Self-gravitating matter in 2D: 5 spin-polarized fermions

In the 2D continuum, with ħ = G = m = 1, 5 spin-polarized fermions have H = Σ pᵢ²/2 − Σ 1/rᵢⱼ, with 10 pairs. Bound the lowest energy E at zero total momentum.

Final and intermediate bounds are rounded outwards (lower ones down, upper ones up). Gaps come from the printed bounds.

1. Pairs. Since Σ pᵢ² = Σ (pᵢ − pⱼ)²/5, H is 2/5 of a sum over pairs of −∇² − 5/(2r), whose lowest even and odd levels are −25/4 and −25/36. Ignoring the Pauli principle, E ≥ −4·(25/4) = −25.
But all pairs are odd in space, and E ≥ −(2/5)(10·(25/36)) = −25/9 ≥ −2.778.

2. Each particle as a nucleus. Following Lévy-Leblond, H = Σᵢ Σⱼ (pⱼ²/8 − 1/(2rᵢⱼ)) over j ≠ i. For each i the other 4 are independent fermions with levels −1/(2n²), where n = 1/2, 3/2, 5/2, … has 1, 3, 5, … orbitals.
For five choices of i they fill the shells as 1, 3, and Σ 1/n² = 1/(1/4) + 3/(9/4) = 16/3.
So E ≥ −(1/2)·(5·(16/3)) = −40/3 ≥ −13.334.

3. A determinant. Fill the unit oscillator's orbitals, labelled by right and left circular quanta: (0,0) (1,0) (0,1) (2,0) (1,1) for all spins parallel. The pair distribution follows from the form factors ⟨a|e^(ik·r)|b⟩, quoted without e^(−x/2), where x = k²/2. Each mode contributes the Laguerre polynomial Lₙ(y) on the diagonal, and the squared modulus (m!/n!)y^(n−m)[Lₘ^(n−m)(y)]² between m < n quanta, with y = x/2. The squared form factors between different orbitals are x/2 for (0,0)(1,0), (0,0)(0,1); x²/8 for (0,0)(2,0); x²/4 for (0,0)(1,1), (1,0)(0,1); x − x²/2 + x³/16 for (1,0)(2,0); x/2 − x²/2 + x³/8 for (1,0)(1,1), (0,1)(1,1); x³/16 for (0,1)(2,0); x²/2 − x³/4 + x⁴/32 for (2,0)(1,1).
The diagonal form factors sum to 5 − 3x + 3x²/8, whose square is 25 − 30x + 51x²/4 − 9x³/4 + 9x⁴/64.
Exchange removes the sum of all squared moduli, 5 + 5x²/2 − x³/2 + 9x⁴/64.
Halving the rest, Σ⟨e^(ik·rᵢⱼ)⟩ = (10 − 15x + 41x²/8 − 7x³/8)e^(−x). By Fourier transformation, xʲe^(−x) adds to ⟨rˢ⟩ the Gaussian's value times (−s/2)(1 − s/2)…(j − 1 − s/2).
In Σ⟨1/rᵢⱼ⟩ the powers of x count as 1, 1/2, 3/4, 15/8 times √(π/2), which gives (10 − 15/2 + 123/32 − 105/64)·√(π/2) ≥ 5.8944.
No particle can lose a quantum, so the centre of mass is in its ground state, and the relative motion has the oscillator energy 6 + 4 = 10, half of it kinetic.
The best dilation gives E ≤ −5.8944²/20 ≤ −1.737. Jensen's inequality with Σ⟨rᵢⱼ²⟩ = 50 would have given only −10³/(50·20) = −1.

Result: −2.778 ≤ E ≤ −1.737. Relative to the trial state's total binding, 1.737, the gaps are 1339% (pairs), 59.9% (even and odd pairs) and 668% (Lévy-Leblond). As bosons in one Gaussian, the 5 would reach −(10·√(π/2))²/8 ≤ −19.634, so the Pauli principle costs at least 16.856.

Second case. With ħ = G = m = 1, 5 fermions (4 up, 1 down) have H = Σ pᵢ²/2 − Σ 1/rᵢⱼ, with 10 pairs.

1. Pairs. Since Σ pᵢ² = Σ (pᵢ − pⱼ)²/5, H is 2/5 of a sum over pairs of −∇² − 5/(2r), whose lowest even and odd levels are −25/4 and −25/36. Ignoring the Pauli principle, E ≥ −4·(25/4) = −25.
The swaps of internal states sum to at least the total content (column − row) of the Young diagram with rows 4, 1, which is 6 − 1 = 5. So on average at least 15/2 pairs are odd in space, and E ≥ −(2/5)((5/2)(25/4) + (15/2)(25/36)) = −25/3 ≥ −8.334.

2. Each particle as a nucleus. Following Lévy-Leblond, H = Σᵢ Σⱼ (pⱼ²/8 − 1/(2rᵢⱼ)) over j ≠ i. For each i the other 4 are independent fermions with levels −1/(2n²), where n = 1/2, 3/2, 5/2, … has 1, 3, 5, … orbitals.
For four choices of i they fill the shells as 2, 2, and Σ 1/n² = 2/(1/4) + 2/(9/4) = 80/9.
For one choice of i they fill the shells as 1, 3, and Σ 1/n² = 1/(1/4) + 3/(9/4) = 16/3.
So E ≥ −(1/2)·(4·(80/9) + 16/3) = −184/9 ≥ −20.445.

3. A determinant. Fill the unit oscillator's orbitals, labelled by right and left circular quanta: (0,0) (1,0) (0,1) (1,1) for spin up; (0,0) for spin down. The squared form factors between different orbitals are x/2 for (0,0)(1,0), (0,0)(0,1); x²/4 for (0,0)(1,1), (1,0)(0,1); x/2 − x²/2 + x³/8 for (1,0)(1,1), (0,1)(1,1).
The diagonal form factors sum to 5 − 2x + x²/4, whose square is 25 − 20x + 13x²/2 − x³ + x⁴/16.
Exchange removes the sum of all squared moduli, 4 + x² + x⁴/16 (spin up) and 1 (spin down).
Halving the rest, Σ⟨e^(ik·rᵢⱼ)⟩ = (10 − 10x + 11x²/4 − x³/2)e^(−x).
In Σ⟨1/rᵢⱼ⟩ the powers of x count as 1, 1/2, 3/4, 15/8 times √(π/2), which gives (10 − 5 + 33/16 − 15/16)·√(π/2) ≥ 7.6765.
No particle can lose a quantum, so the centre of mass is in its ground state, and the relative motion has the oscillator energy 4 + 4 = 8, half of it kinetic.
The best dilation gives E ≤ −7.6765²/16 ≤ −3.683. Jensen's inequality with Σ⟨rᵢⱼ²⟩ = 40 would have given only −10³/(40·16) ≤ −1.562.

Result: −8.334 ≤ E ≤ −3.683. Relative to the trial state's total binding, 3.683, the gaps are 579% (pairs), 126% (even and odd pairs) and 455% (Lévy-Leblond). As bosons in one Gaussian, the 5 would reach −(10·√(π/2))²/8 ≤ −19.634, so the Pauli principle costs at least 11.3.